Certified bond orders and charges of a 10-site piece of the triangular lattice in the Hubbard model

The sites, with one orbital each, lie on a triangular grid:

 1   2       3   4
   5   6   7   8
 9  10

The 15 nearest-neighbour bonds are 1–2, 3–4, 5–6–7–8, 9–10, 1–5, 2–5, 2–6, 3–7, 3–8, 4–8, 5–9, 5–10 and 6–10. The Hamiltonian is H = −t Σ hᵢⱼ + U Σ nᵢ↑nᵢ↓, where hᵢⱼ = Σσ (c†ᵢσ cⱼσ + h.c.) hops along a bond. Here t = 1 and U = 6, so energies are in units of t.

Consider the lowest state of this finite lattice model with eight electrons and total spin S = Sᶻ = 0, or the equal mixture if there are several. We bound its expectation values of 12 local operators X, such as h₃₈, n₆, n₄↑n₄↓ and S₁·S₂. A bond's order is ⟨hᵢⱼ⟩/2.

Bounds are rounded outwards (lower ones down, upper ones up, after a tiny safety margin that can shift even round values). Ratios and percentages come from the printed numbers.

The one-electron levels are −3.316, −2.562, −1, −0.576, 0.350, 1 (twice), 1.395, 1.562 and 2.146, so eight free electrons close a shell below a gap of 0.926. Site by site, the frontier orbitals are (0.33, −0.01, 0.13, 0.44, 0.20, −0.53, −0.49, 0.13, 0.33, −0.01) at −0.576 and (0.36, −0.19, 0.10, −0.57, 0.07, −0.36, 0.44, 0.10, 0.36, −0.19) at 0.350. A Lanczos vector of spin 0 over 44,100 determinants shows that the lowest singlet has ⟨H⟩ ≤ −9.2567, against −7.5382 for the best determinant found, a correlation energy of 1.7185. So that singlet's ⟨X⟩ lies between the least and greatest values over all moments that obey its ceiling on ⟨H⟩, make ⟨A†B⟩ a positive semidefinite matrix, and have ⟨A†Z⟩ = 0 for Z = Σnᵢ − 8 and the total Sᶻ and S⁺. They are also invariant under spin rotations and the four permutations of the sites that preserve H. A and B run over 1, cᵢσ, nᵢ, nᵢ↑nᵢ↓, cᵢ↑cᵢ↓ and the spins Sᵢ and the families below, together with adjoints, spin-rotated images and i ↔ j.

level | added | moments | ⟨H⟩ ≥ | room under the ceiling | room/correlation energy | seconds for all X
1 | nᵢ↓cᵢ↑ on the 10 sites | 258 | −10.3312 | 1.0745 | 63% | 1.9
2 | Sᶻᵢcⱼ↑ + S⁻ᵢcⱼ↓ on the 15 bonds | 615 | −9.6993 | 0.4426 | 26% | 5.8
3 | Sᶻᵢcₖ↑ + S⁻ᵢcₖ↓ on the 12 pairs i, k two bonds apart; c†c and cc on all 45 pairs (the D, Q and G conditions) | 1976 | −9.4596 | 0.2029 | 12% | 130
4 | stationarity conditions, ⟨[H, A†B]⟩ = 0, true of any eigenstate, for A and B of the form cᵢ↑ or nᵢ↓cᵢ↑ | 1998 | −9.4505 | 0.1938 | 11% | 150

Each end of each interval on ⟨X⟩ has its own verified certificate.

X | free electrons | level 1 | level 2 | level 3 | level 4 | symmetry-averaged trial state
h₁₂ | 1.459 | [−0.03, 1.63] | [0.45, 1.43] | [0.649, 1.318] | [0.764, 1.173] | 1.053
h₁₅ | 0.926 | [−0.12, 1.31] | [0.27, 1.13] | [0.440, 1.004] | [0.518, 0.911] | 0.746
h₂₅ | 0.881 | [−0.08, 1.24] | [0.37, 1.09] | [0.537, 1.001] | [0.585, 0.909] | 0.822
h₂₆ | 0.699 | [−0.13, 1.26] | [0.14, 1.04] | [0.247, 0.875] | [0.328, 0.779] | 0.513
h₃₈ | 1.257 | [−0.44, 1.74] | [0.34, 1.53] | [0.635, 1.412] | [0.678, 1.245] | 1.167
h₃₈ − h₂₆ | 0.558 | [−1.31, 1.46] | [−0.39, 1.13] | [−0.031, 0.995] | [0.047, 0.848] | 0.654
n₃ | 0.628 | [0.35, 1.13] | [0.49, 0.92] | [0.559, 0.846] | [0.629, 0.814] | 0.677
n₆ | 0.973 | [0.23, 1.28] | [0.49, 1.14] | [0.627, 1.059] | [0.715, 0.971] | 0.889
n₄↑n₄↓ | 0.135 | [−0.01, 0.29] | [−0.001, 0.173] | [0.000, 0.118] | [0.021, 0.075] | 0.034
n₆↑n₆↓ | 0.237 | [−0.01, 0.32] | [−0.01, 0.21] | [0.006, 0.152] | [0.030, 0.101] | 0.061
S₁·S₂ | −0.200 | [−0.72, 0.72] | [−0.55, −0.03] | [−0.492, −0.170] | [−0.462, −0.189] | −0.382
S₅·S₆ | −0.027 | [−0.71, 0.71] | [−0.39, 0.15] | [−0.279, 0.099] | [−0.250, 0.085] | −0.062

Level 3 proves that the interaction lowers ⟨n₄↑n₄↓⟩. Level 4 proves that ⟨h₃₈⟩ > ⟨h₂₆⟩. No level proves that the interaction lowers ⟨S₁·S₂⟩, as in the trial state. Subtracting level 4's intervals of h₃₈ and h₂₆ would give [−0.101, 0.917], 1.27 times as wide as bounding the difference itself. Stationarity narrows the intervals by 11% for S₅·S₆ up to 54% for n₄↑n₄↓.

A worse trial state raises the ceiling. At level 3 the interval for h₂₆ then grows like this:

ceiling raised by | room | interval | width/√room
0 | 0.2029 | [0.247, 0.875] | 1.4
0.2 | 0.4029 | [0.101, 0.978] | 1.4
0.6 | 0.8029 | [−0.111, 1.111] | 1.4
3 | 3.2029 | [−0.778, 1.409] | 1.2

From the first row to the third, the width goes as the room to the power 0.48, near the ½ expected if the least energy at fixed ⟨X⟩ is quadratic in ⟨X⟩.